Free energy of the hard-core lattice gas on the quartz net

The infinite quartz net has sites A, B and C in each cell (x,y,z). The bonds are A–B, A–B(−1,0,0), A–C(−1,0,−1), A–C(0,−1,−1), B–C, B–C(0,−1,0) and their translates, where a bare letter means cell 0. Each site holds n = 0 or 1 particles. The Boltzmann weight has a factor (1 − nᵢnⱼ) for each bond and (1/2)^nᵢ for each site. Z sums these weights on a box of N sites with free boundaries. Bound p = lim (ln Z)/N, which is −βf per site.

Bounds are rounded outwards (lower ones down, upper ones up). Gaps and percentages come from the printed numbers.

Label sublattices by z mod 2, and give the states 0, 1 independent probabilities (1, 0) on A₀, B₁ and C₀; (2/3, 1/3) on A₁, B₀ and C₁, which breaks no exclusion. By Gibbs–Bogoliubov, p is at least any state's entropy plus its mean log weight, here 0.3183 + (1/6) ln(1/2), so p ≥ 0.2027.

Order the sites by z, then y, then x, then letter, and write the weight as a product of one factor W per site, which depends on that site and on a few earlier ones, its shield. Summing over the last site turns its W into a number R(shield), and so on backwards, so each site multiplies Z by between min R and max R. Moving a positive factor from some sites in one W to their translates in another leaves p unchanged, and can make R more even. Each site is numbered 0, and its shield 1, 2, … is the first k of its list, but always includes those before the semicolon, with which it interacts.
A: B(−1,0,0), C(−1,0,−1), C(0,−1,−1); C(0,−1,0), C(0,0,−1), C(1,−1,−1), C(1,−1,0), C(1,0,−1), C(0,1,−1), C(−1,1,−1), C(2,−1,−1)
B: A, C(0,−1,0); C(0,0,−1), C(1,−1,−1), C(1,−1,0), C(1,0,−1), C(0,1,−1), C(−1,1,−1), C(2,−1,−1), C(−1,0,0), C(2,−1,0)
C: B; C(1,−1,0), C(0,1,−1), C(−1,1,−1), C(0,0,−1), C(1,0,−1), C(−1,0,0), C(2,−1,0), C(0,−1,0), C(−1,2,−1), C(1,1,−1)
States that break an exclusion within the shield cannot occur, and are left out.

With nothing moved, only the sites that interact with site 0 matter.
A: W = (1 − n₀n₁)(1 − n₀n₂)(1 − n₀n₃) · (1/2)^n₀, so R(000) = 1 + 1/2 = 3/2, and otherwise R = 1.
B: W = (1 − n₀n₁)(1 − n₀n₂) · (1/2)^n₀, so R(00) = 1 + 1/2 = 3/2, R(01) = R(10) = R(11) = 1.
C: W = (1 − n₀n₁) · (1/2)^n₀, so R(0) = 1 + 1/2 = 3/2, R(1) = 1.
Hence 1 × 1 × 1 ≤ e^(3p) ≤ 3/2 × 3/2 × 3/2, and 0.000 ≤ p ≤ 0.406.

At k = 1, move factors from 1 of A to 0 of B; 2 of A to 0 of C; 3 of A to 0 of C; 1 of B to 0 of A; 2 of B to 0 of C and 1 of C to 0 of B.
A: W = (1 − n₀n₁)(1 − n₀n₂)(1 − n₀n₃) · (1/2)^n₀ · (9/8)^(n₁ + n₂ + n₃) · (7/8)^n₀, so R(000) = 1 + 7/16 = 23/16, R(001) = R(010) = R(100) = 9/8, R(011) = R(101) = R(110) = 81/64, R(111) = 729/512.
B: W = (1 − n₀n₁)(1 − n₀n₂) · (1/2)^n₀ · (8/9)^n₀ · (8/7)^(n₁ + n₂) · (3/4)^n₀, so R(00) = 1 + 1/3 = 4/3, R(01) = R(10) = 8/7, R(11) = 64/49.
C: W = (1 − n₀n₁) · (1/2)^n₀ · (8/9)^(2n₀) · (7/8)^n₀ · (4/3)^n₁, so R(0) = 1 + 28/81 = 109/81, R(1) = 4/3.
Hence 9/8 × 8/7 × 4/3 ≤ e^(3p) ≤ 23/16 × 4/3 × 109/81, and 0.179 ≤ p ≤ 0.316.

At k = 4, move factors from 1 of A to 0 of B; 2 of A to 0 of C; 3 of A to 0 of C; 1 of B to 0 of A; 2 of B to 0 of C; 1 of C to 0 of B and 1,2 of B to 0,4 of A.
A: W = (1 − n₀n₁)(1 − n₀n₂)(1 − n₀n₃) · (1/2)^n₀ · (8/7)^(n₁ + n₂ + n₃) · (3/4)^(n₀ − n₀n₄), so R(0000) = 1 + 3/8 = 11/8, R(0001) = 1 + 1/2 = 3/2, R(0110) = R(0111) = R(1010) = R(1011) = R(1100) = R(1101) = 64/49, R(1110) = R(1111) = 512/343, and otherwise R = 8/7.
B: W = (1 − n₀n₁)(1 − n₀n₂) · (1/2)^n₀ · (7/8)^n₀ · (4/3)^(n₁ − n₁n₂ + n₂) · (7/9)^n₀, so R(0000) = R(0001) = R(0010) = R(0011) = 1 + 49/144 = 193/144, and otherwise R = 4/3.
C: W = (1 − n₀n₁) · (1/2)^n₀ · (7/8)^(2n₀) · (3/4)^n₀ · (9/7)^n₁, so R(1000) = R(1001) = R(1010) = R(1011) = R(1100) = R(1101) = R(1110) = R(1111) = 9/7, and otherwise R = 659/512.
Hence 8/7 × 4/3 × 9/7 ≤ e^(3p) ≤ 3/2 × 193/144 × 659/512, and 0.224 ≤ p ≤ 0.317.

Next, arbitrary moved factors are optimized for each side separately, the lower one by a local search. The upper bound is then the Markov entropy decomposition, which replaces the entropy per site by that of a site given its shield. Gaps are relative to Δ ≈ 0.268, the midpoint of the best bounds.
k | shield states | p ≥ | p ≤ | gap/Δ | time
1 | 14 | 0.257 | 0.312 | 21% | 0.1 s
2 | 16 | 0.257 | 0.298 | 15% | 0.1 s
3 | 24 | 0.257 | 0.296 | 15% | 0.1 s
4 | 48 | 0.257 | 0.273 | 6.0% | 0.1 s
5 | 96 | 0.2643 | 0.2721 | 2.9% | 0.2 s
7 | 384 | 0.2666 | 0.2700 | 1.3% | 0.4 s
9 | 1,408 | 0.2670 | 0.2686 | 0.60% | 2 s
11 | 5,632 | 0.26752 | 0.26851 | 0.37% | 17 s

Adding C(0,−1,0) for A, C(1,−1,−1) for B and C(−1,1,−1) for C at k = 4 divides the gap by 2.4, while adding C(0,0,−1) for B and C(0,1,−1) for C at k = 3 removes 4.9% of it. The Bethe approximation, 0.26794, is not excluded by the bounds. At k = 7, the upper bound is 0.406 with nothing moved, 0.3120 with one-site factors, 0.2721 with pairs, 0.2701 with triples and 0.2700 with four-site factors, as with all factors.

The local distribution that attains the k = 11 upper bound has, uncertified, ⟨nᵢ⟩ = 0.170, against 0.167 in the product state. With the weight (1/2)^(nᵢ) changed to w^(nᵢ), w = 5/11 gives p ≤ 0.25264 and w = 11/20 gives p ≤ 0.28505. As p is convex in ln w, with slope ⟨nᵢ⟩, chords to p ≥ 0.26752 prove 0.156 ≤ ⟨nᵢ⟩ ≤ 0.184, averaged over sites. For the entropy s = p − ⟨nᵢ⟩ ln(1/2) that means 0.375 ≤ s ≤ 0.397, out of ln 2 = 0.693.